Can H₉⁸⁺ as a piece of the square lattice hold together at any size?

Nuclei 1–9, each of charge 1, are fixed in the xy plane at (0,2), (1,2), (2,0), (2,1), (2,2), (2,3), (2,4), (3,2) and (4,2), in units of a. An electron in ℝ³, at distances r₁, …, r₉ from them, has H = −½Δ − 1/r₁ − … − 1/r₉ in atomic units. Does its ground energy E(a), plus the nuclear repulsion, ever fall below hydrogen's −0.5? If the charges are multiplied by t, below which t* does some size fall under the scaled atom's −0.5t²?

Bounds are rounded outwards (lower ones down, upper ones up), with coefficients of −1/a² rounded up and sizes after "up to" rounded down. The gap comes from the printed bounds.

The point group D₄h makes the sites within {1,3,7,9} and {2,4,6,8} equivalent. The repulsion is u/a with u = 8/1 + 4/1.41 + 6/2 + 8/2.24 + 4/2.83 + 4/3 + 2/4, which with exact distances is between 20.6 and 20.7. So H₉⁸⁺ can be bound only where B = a(−0.5 − E) exceeds u.

Large a. For any vector field F, ‖∇ψ + Fψ‖² ≥ 0 shows that E is above the least value of W = potential + ½div F − ½F². Take F radial, of size Z(1 − r²/(0.5a)²), within 0.5a of each nucleus Z, and zero elsewhere. There the other charges Z′, at distances xa, attract by at most Φ/a + Gr/a², with Φ = Σ Z′/x and G = Σ Z′/(x(x − 0.5)). So W ≥ −Z²/2 − Φ/a − Gr/a² + (Z²r²/2 − 2Zr)/(0.5a)². Minimizing over r leaves −Z²/2 − Φ/a − (2 + 0.25G/Z)²/(0.5a²). Outside, W is harmonic, and it jumps up on leaving a sphere, so it is no lower. With exact distances and Φ and G rounded up, E is above the least of these:
site 1: Φ = 1/1 + 1/2 + 2/2.24 + 2/2.83 + 1/3 + 1/4 ≈ 3.69 and G = 1/(1×0.5) + 1/(2×1.5) + 2/(2.24×1.74) + 2/(2.83×2.33) + 1/(3×2.5) + 1/(4×3.5) ≈ 3.36, giving −0.5 − 3.69/a − 16.2/a²;
site 2: Φ = 2/1 + 2/1.41 + 1/2 + 2/2.24 + 1/3 ≈ 5.15 and G = 2/(1×0.5) + 2/(1.41×0.914) + 1/(2×1.5) + 2/(2.24×1.74) + 1/(3×2.5) ≈ 6.53, giving −0.5 − 5.15/a − 26.4/a²;
site 5: Φ = 4/1 + 4/2 ≈ 6 and G = 4/(1×0.5) + 4/(2×1.5) ≈ 9.34, giving −0.5 − 6/a − 37.6/a².

Small a. E rises with a (Lieb–Simon) from the united atom's −40.5, so B ≤ u up to a = 20.6/40 ≥ 0.51. Birman–Schwinger floors carry that on. They keep 2 shells of Sturmians a site, and overstate the attraction by giving all later shells the next one's strength, 1/3:
E(0.51) ≥ −10.9 covers a ≤ 20.6/10.4, so up to 1.9.
E(1.9) ≥ −6.77 covers a ≤ 20.6/6.27, so up to 3.2.
From 3.2 on, the large-a formula gives B ≤ 17.8 ≤ 20.6. So no size of this H₉⁸⁺ is bound. With 1 shell the steps only get to 1.7. It takes 2 steps with 2 shells (20 ms) and 2 steps with 3 shells (30 ms).

Charges times t, at size a/t, have t² times the energy and t³ times the repulsion, so t* = sup B/u. (Below it the cluster beats one atom and bare nuclei, though it may still break up in other ways.) The floors below use 16 shells, or where starred Neumann bracketing with a sphere around each nucleus. Between rows E rises, and a²E lies above its chord, being a minimum of functions linear in a. That gives a ceiling on B throughout the stretch from the row before. The last column, from Gaussians, is uncertified.
a | E ≥ | B ≤ | B ≤, throughout | B ≈
0.5 | −10.25 | 4.88 | 5.13 | 4.87
1 | −6.107 | 5.61 | 5.61 | 5.61
1.5 | −4.431 | 5.90 | 5.90 | 5.89
2 | −3.512 | 6.03 | 6.03 | 6.02
2.5 | −2.931 | 6.08 | 6.08 | 6.07
3 | −2.531 | 6.10 | 6.10 | 6.08
4 | −2.023 | 6.10 | 6.13 | 6.05
5 | −1.722 | 6.11 | 6.14 | 6.03
6 | −1.530 | 6.18 | 6.19 | 6.01
8 | −1.312 | 6.50 | 6.50 | 6.00
10 | −1.206 | 7.06 | 7.06 | 6.00
12 | −1.150 | 7.80 | 7.80 | 6.00
15 | −1.048* | 8.22 | 8.22 | 6.00
20 | −0.8880* | 7.76 | 8.24 | 6.00
Beyond 20, the large-a formula gives B ≤ 7.88. At a = 3 a Sturmian trial function has E ≤ −2.517, so B reaches 6.05. The ceiling 8.24 comes from 15 ≤ a ≤ 20, where B is really about 6.00, so most of the slack there is in the floors. So 6.05/20.7 ≤ t* ≤ 8.24/20.6, or t* is in [0.292, 0.400], a gap of 37% of the lower end.